Rydberg blockade on a 15-site patch of the honeycomb lattice, at detuning Δ = 6

15 atoms sit on a triangular grid of spacing 1 (dots are empty):
   .   1   2
 3   4   .   5
   .   6   7
 .   8   .   .
   .   9  10
11  12   .  13
   .  14  15
A radius of 1.3 blockades 16 pairs: 1–2, 1–4, 2–5, 3–4, 4–6, 5–7, 6–7, 6–8, 8–9, 9–10, 9–12, 10–13, 11–12, 12–14, 13–15, 14–15. No such pair may be doubly excited. In units of half the Rabi frequency, H = −Σ σˣᵢ − Δk on the allowed configurations, where k counts excited atoms and Δ = 6. Bound the lowest energy E₀.

Bounds, including those on Hψ/ψ, ⟨k⟩ and the cliques' levels, are rounded outwards (lower ones down, upper ones up). Widths come from the printed bounds.

Keeping the blockade only inside the cliques {1,2}, {3,4}, {5,7}, {6}, {8,9}, {10,13}, {11,12}, {14,15} enlarges the space, which can only lower the energy. Each clique is then a superatom whose drive grows as √size, with lowest level −(6 + √(36 + 4×2))/2 > −6.317 and −(6 + √(36 + 4×1))/2 > −6.163, so E₀ ≥ −7×6.317 − 6.163 = −50.382.

Off-diagonal elements are ≤ 0, so E₀ ≥ min Hψ/ψ for any ψ > 0 (Barta). The N(k) configurations with k excitations leave at most F(k) atoms free to be excited. Take ψ = 3.3ᵏ. Then Hψ/ψ (last column) is lowest for an excited set that leaves the most free:
k | N | such a set | its free atoms | F | −k/3.3 − 6k − 3.3F ≥
0 | 1 | {} | {1…15} | 15 | −49.5
1 | 15 | {3} | {1,2,5…15} | 13 | −49.21
2 | 89 | {1,3} | {5…15} | 11 | −48.91
3 | 268 | {1,3,5} | {6,8…15} | 9 | −48.61
4 | 438 | {1,3,5,6} | {9…15} | 7 | −48.32
5 | 386 | {1,3,5,6,11} | {9,10,13,14,15} | 5 | −48.02
6 | 172 | {1,3,5,6,9,11} | {13,14,15} | 3 | −47.72
7 | 32 | {1,3,5,6,9,11,13} | {14} | 1 | −47.43
8 | 1 | {1,3,5,6,9,11,13,14} | {} | 0 | −50.43
So this ψ gives E₀ ≥ −50.43. From above, ψ = 23ᵏ weights the rows by N×529ᵏ, mostly k = 7 (5.7%) and k = 8 (94.2%). The unrounded weights give ⟨k⟩ ≥ 7.9418, so E₀ ≤ −(6 + 2/23)⟨k⟩ ≤ −48.34.

Now let ψ be any function of k. Barta gives E₀ ≥ −49.43 if every ratio r(k) = ψ(k+1)/ψ(k) has F(k)r(k) ≤ 49.43 − 6k − k/r(k−1). Rounding each down:
  r(0) = 49.43/15 → 3.295
  r(1) = (49.43 − 6 − 1/3.295)/13 → 3.317
  r(2) = (49.43 − 12 − 2/3.317)/11 → 3.347
  r(3) = (49.43 − 18 − 3/3.347)/9 → 3.392
  r(4) = (49.43 − 24 − 4/3.392)/7 → 3.464
  r(5) = (49.43 − 30 − 5/3.464)/5 → 3.597
  r(6) = (49.43 − 36 − 6/3.597)/3 → 3.92
  r(7) = (49.43 − 42 − 7/3.92)/1 → 5.644
and finally 49.43 − 48 − 8/5.644 ≈ 0.013 ≥ 0. This is a tridiagonal eigenproblem with squared off-diagonals (k+1)F(k) = 15, 26, 33, 36, 35, 30, 21, 8. Rayleigh's upper bound replaces F(k) by its mean (k+1)N(k+1)/N(k), giving 15, 2²×89/15 ≈ 23.7, 3²×268/89 ≈ 27.1, 4²×438/268 ≈ 26.1, 5²×386/438 ≈ 22.0, 6²×172/386 ≈ 16.0, 7²×32/172 ≈ 9.12, 8²×1/32 ≈ 2.00.

Or each excited atom brings its own factor:
atoms | neighbours | factor | true occupation ≈
3, 11 | 3: {4} | 5.37 | 0.97
1, 14 | 1: {2,4} | 5.37 | 0.97
2, 15 | 2: {1,5} | 0.93 | <0.0001
5, 13 | 5: {2,7} | 5.37 | 0.97
7, 10 | 7: {5,6} | 0.93 | <0.0001
8 | 8: {6,9} | 0.93 | <0.0001
4, 12 | 4: {1,3,6} | 0.93 | <0.0001
6, 9 | 6: {4,7,8} | 5.37 | 0.97
Of the 1402 configurations, none is worse than the first of these three:
  {2,4,7,8,10,12,15} excited, none free: −42 − 7/0.93 ≥ −49.527
  {1,3,5,6,9,11,13,14} excited, none free: −48 − 8/5.37 ≥ −49.490
  none excited, all free: −8×5.37 − 7×0.93 ≥ −49.470
So E₀ ≥ −49.527, against −50.43 with one factor.

Barta's and Rayleigh's bounds, each optimized separately, with parameters counted after symmetry and widths relative to the 1.29875 that driving provably gains below −48:
  ψ(k), from the two tridiagonal eigenvalues (8 parameters): [−49.4202, −48.3595], 82%
  a factor per excited atom (8 parameters): [−49.4902, −49.2987], 15%
  × a function of k (15 parameters): [−49.3159, −49.2987], 1.3%
  × a factor per free atom (22 parameters, 0.2 s): [−49.29890, −49.29875], 0.012%
  × pair factors at distance 2 in the blockade graph (28 parameters, 0.2 s): [−49.29887, −49.29875], 0.0092%
  eigenvector (all 1402 configurations): [−49.29876, −49.29875]

Eigenvectors also give E₀ ≥ −47.3523 at Δ = 5.75 and −51.2493 at 6.25. By concavity in Δ, the ground state's ⟨k⟩ lies between 4(49.29875 − 47.3523) = 7.7858 and 4(51.2493 − 49.29875) = 7.8022. So a measurement finds the one maximum independent set with probability ≥ ⟨k⟩ − 7 ≥ 0.7858 (numerically 0.81).